He⁺ in a spherical cavity with a metal wall: local-energy bounds

In atomic units, H = −½∇² − 2/r + 4/3 − 0.75/(2.25 − r²) acts in the 3D continuum region r < 1.5, with ψ = 0 at r = 1.5. The last two terms are the potentials of the charge that the nucleus and the electron induce on the grounded wall. Bound E, the lowest level with ℓ = 0, from both sides. Levels are counted within that sector.

Bounds are rounded outwards (lower ones down, upper ones up). Gaps come from the printed numbers.

Put r = 1.5x and write the radial function as f(x). On 0 < x < 1,
  Hf = [−(2x − 2x³)f″ − (4 − 4x²)f′ − (12 − 9x − 12x² + 12x³)f]/(9x − 9x³).
The boundary condition is f(1) = 0. If f > 0 inside, E lies between the extremes of the local energy e = Hf/f (Barta). For e to stay finite, f needs f′(0) = −3f(0) (the cusp) and f″(1) = −(5/4)f′(1).

For f = a₀ + a₁x + a₂x² + a₃x³ that means 3a₀ + a₁ = 0, a₀ + a₁ + a₂ + a₃ = 0 and 5a₁ + 18a₂ + 39a₃ = 0, so f = 1 − 3x + 3x² − x³ = (1 − x)(1 − 2x + x²). It has a multiple zero at an end, and gives no two-sided bound.

Degree 5 allows:
  f = (1 − x)(34 − 68x + 74x² − 43x³ + 11x⁴) = 34 − 102x + 142x² − 117x³ + 54x⁴ − 11x⁵,
  f′ = −102 + 284x − 351x² + 216x³ − 55x⁴,
  f″ = 284 − 702x + 648x² − 220x³,
  (9x − 9x³)·Hf = −174x + 186x² + 594x³ − 921x⁴ − 330x⁵ + 1293x⁶ − 780x⁷ + 132x⁸,
  e = (−58 − 54x + 148x² + 43x³ − 172x⁴ + 44x⁵)/(102 − 102x + 18x² + 93x³ − 96x⁴ + 33x⁵).
Expand both polynomials in x^j(1 − x)^(5 − j):
j | numerator | denominator | ratio
0 | −58 | 102 | −0.569
1 | −344 | 408 | −0.843
2 | −648 | 630 | −1.029
3 | −417 | 555 | −0.751
4 | −148 | 246 | −0.602
5 | −49 | 48 | −1.021
The denominators are positive, so f has no other zero and e is a weighted mean of the ratios. Rows 2 and 0, rounded outwards, prove −1.029 ≤ E ≤ −0.568.

Degree 8 does better:
  f = (1 − x)(602 − 1204x + 1414x² − 1110x³ + 651x⁴ − 277x⁵ + 79x⁶ − 11x⁷) = 602 − 1806x + 2618x² − 2524x³ + 1761x⁴ − 928x⁵ + 356x⁶ − 90x⁷ + 11x⁸,
  f′ = −1806 + 5236x − 7572x² + 7044x³ − 4640x⁴ + 2136x⁵ − 630x⁶ + 88x⁷,
  f″ = 5236 − 15144x + 21132x² − 18560x³ + 10680x⁴ − 3780x⁵ + 616x⁶,
  (9x − 9x³)·Hf = −4326x + 12906x² − 14070x³ + 4344x⁴ + 5817x⁵ − 6804x⁶ + 336x⁷ + 4386x⁸ − 3669x⁹ + 1212x¹⁰ − 132x¹¹,
  e = (−1442 + 1418x − 412x² − 794x³ + 763x⁴ + 52x⁵ − 547x⁶ + 316x⁷ − 44x⁸)/(1806 − 1806x + 630x² + 912x³ − 1377x⁴ + 1122x⁵ − 594x⁶ + 204x⁷ − 33x⁸).
Expand both polynomials in x^j(1 − x)^(8 − j):
j | numerator | denominator | ratio
0 | −1442 | 1806 | −0.79845
1 | −10118 | 12642 | −0.80035
2 | −30862 | 38556 | −0.80045
3 | −54240 | 67902 | −0.79880
4 | −60697 | 75843 | −0.80030
5 | −44198 | 55260 | −0.79982
6 | −20531 | 25722 | −0.79819
7 | −5622 | 7020 | −0.80085
8 | −690 | 864 | −0.79861
Rows 7 and 6, rounded outwards, prove −0.80086 ≤ E ≤ −0.79818. Subdivision sharpens that to −0.79985 ≤ E ≤ −0.79844, with e least near x = 0.27.

The next level in the sector is Δ ≈ 5.95 higher. Polynomials fitted to flatten e about a numerical solution's energy, checked exactly, give:
degree | lower | upper | gap/Δ | seconds
5 | −0.91 | −0.65 | 0.044 | 0.008
7 | −0.8012 | −0.7982 | 5.0e-4 | 0.01
9 | −0.799705 | −0.799686 | 3.2e-6 | 0.01
11 | −0.7996965 | −0.7996949 | 2.7e-7 | 0.02

At E ≈ −0.7997 the eigenfunction's series begins 1 − 3x + 4.35x² − 4.20x³ + 2.95x⁴ − 1.57x⁵, and f/602 begins 1 − 3x + 4.35x² − 4.19x³ + 2.93x⁴ − 1.54x⁵. The printed f of degree 8 has ⟨r⟩ ≈ 0.5883, against 0.5883 for the eigenfunction (both uncertified). Its bounds are 2.4e-4 Δ apart, while its mean energy agrees with E to 1e-8 Δ.

The sector's lowest level of H + g/r is concave in g, with slope ⟨1/r⟩. Local-energy bounds put it above −0.5681 at g = 0.1, above −1.0374 at g = −0.1 and below −0.7996 at g = 0. The two chords give 2.315 ≤ ⟨1/r⟩ ≤ 2.378.